Lower bounds from spin-reflection positivity for [3]dendralene in the Pariser–Parr–Pople model

The molecule is C₆H₈, with the SMILES C=CC(=C)C=C. Its six carbons, numbered in that order, have one π orbital each, and the five bonds are 1–2–3–4, 5–6 and 3–5. The Hamiltonian is H = −t Σ hᵢⱼ + U Σ nᵢ↑nᵢ↓ + Σ Vᵢⱼ(nᵢ − 1)(nⱼ − 1), where hᵢⱼ = Σσ (c†ᵢσ cⱼσ + h.c.) hops along a bond. Here t = 2.4 eV and U = 8 eV. The geometry is idealized as flat, with bonds of 1.4 Å and 120° angles; 1–2–3–5 and 2–3–5–6 are trans. The last sum has each pair of atoms once. At r Å apart, Vᵢⱼ is the screened form U/(2√(1 + 0.6117r²)) rounded to 0.01 eV, which at the shortest distances gives 2.70 eV at 1.40 Å, 1.87 eV at 2.42 Å and 1.66 eV at 2.80 Å.

E(M) is the lowest energy of this finite lattice model with six π electrons and Sᶻ = M, that is, with total spin at least M. We certify these energies and the spin gap.

Bounds are rounded outwards (lower ones down, upper ones up), unless marked ≈. Differences and percentages come from the printed numbers, and errors marked < are rounded up.

Atoms 1, 3 and 6 form one sublattice, against three in the other, and we start from half the difference, M = 0. Exchange particles and holes for the down spins, with a sign on one sublattice. A state becomes a 20×20 matrix W, indexed by the occupations a of three up electrons and b of three down holes. H acts as L(W) = TW + WT + D∘W, where T is the spinless hopping, ∘ multiplies entries, and D(a, b) = ½Σᵢⱼ Vᵢⱼ(aᵢ − bᵢ)(aⱼ − bⱼ) with Vᵢᵢ = 8 eV. Moving one electron from atom 1 to 2 costs D = 8 − 2.7 = 5.3 eV. The matrix V has no eigenvalue below 4.71 eV, so the cross term −a·Vb is minus a Gram matrix.

Replacing a Hermitian W by |W| can't raise that term and changes no other, so some lowest state has W₀ ⪰ 0 (Lieb). If W ≻ 0 and L(W) ⪰ eW, then E(0) tr(W₀W) = tr(W₀L(W)) ≥ e tr(W₀W). This matrix form of Barta's bound needs only 20×20 factorizations for 400 amplitudes. The Hückel levels are ±4.636, ±2.400 and ±1.242 eV. W = 1 has L(W) = 2T, so the lowest three give e ≈ 2×(−8.278) = −16.556 eV. The best determinant found gives −8.79665 eV and a converged Lanczos vector −10.23509 eV. Errors below are measured from the latter, as shares of the correlation energy between the two, 1.43844 eV.

The matrix exp(−βT) is a projected spin-density-wave state, and multiplying its entries by exp(−gD), a Jastrow factor, keeps it positive (β and g are in 1/eV). With tr W² = 1 and δ = 10⁻⁷ added to the diagonal, the largest e and the Rayleigh quotient bracket E(0) (a dash is below −100):

β | g = 0 | g = 0.02 | g = 0.05 | g = 0.07 | g = 0.1
0.2 | [−11.6, −8.3] | [−11.8, −8.0] | [−12.3, −7.4] | [−12.6, −7.0] | [−13.0, −6.3]
0.4 | [−81, −9.55] | [−27, −9.72] | [−10.75, −9.70] | [−10.95, −9.52] | [−11.5, −9.0]
0.5 | [–, −9.45] | [−43, −9.77] | [−13.4, −9.97] | [−10.60, −9.93] | [−11.08, −9.63]
1 | [–, −8.7] | [−93, −9.30] | [−31, −9.89] | [−18.9, −10.09] | [−13.4, −10.11]
2 | [–, −8.4] | [–, −9.0] | [−45, −9.71] | [−30, −9.96] | [−21, −10.06]
5 | [–, −8.4] | [–, −9.0] | [−88, −9.70] | [−63, −9.95] | [−45, −10.05]

The best lower bound here, at β = 0.5 and g = 0.07, errs by 25%, and the best upper bound, at β = 1 and g = 0.1, by 8.7%. Lanczos vectors grown from W = 1 needn't be positive, so δ is tuned for their lower bounds.

steps | least eigenvalue of W | δ | E(0) ≥ | error | E(0) ≤ | error
4 | −0.01 | 0.1 | −11.01 | 54% | −9.475 | 53%
8 | 0.001 | 0.03 | −10.45 | 15% | −10.2324 | 0.19%
12 | 0.002 | 0.001 | −10.2433 | 0.57% | −10.23508 | 0.00070%
16 | 0.002 | 3×10⁻⁵ | −10.23548 | 0.027% | −10.23509 | <0.0007%

After 34 Lanczos steps, W's eigenvalues begin 0.906, 0.290, 0.216, 0.173 and 0.069. With δ = 10⁻⁷ it proves −10.23510 ≤ E(0) ≤ −10.23509 eV, in 0.01 s. Other sectors go the same way.

M | size of W | free electrons | E(M) ≥ | E(M) ≤ | E(M) − E(M − 1)
0 | 20 | −16.556 | −10.2351 | −10.2350 | –
1 | 15 | −14.072 | −8.6568 | −8.6567 | [1.5782, 1.5784]
2 | 6 | −9.272 | −5.8452 | −5.8451 | [2.8115, 2.8117]
3 | 1 | 0.000 | 0.0000 | 0.0000 | [5.8451, 5.8452]

So the ground state is a singlet, and the lowest state of higher spin is 1.5782 to 1.5784 eV above it, against 2.484 eV for free electrons.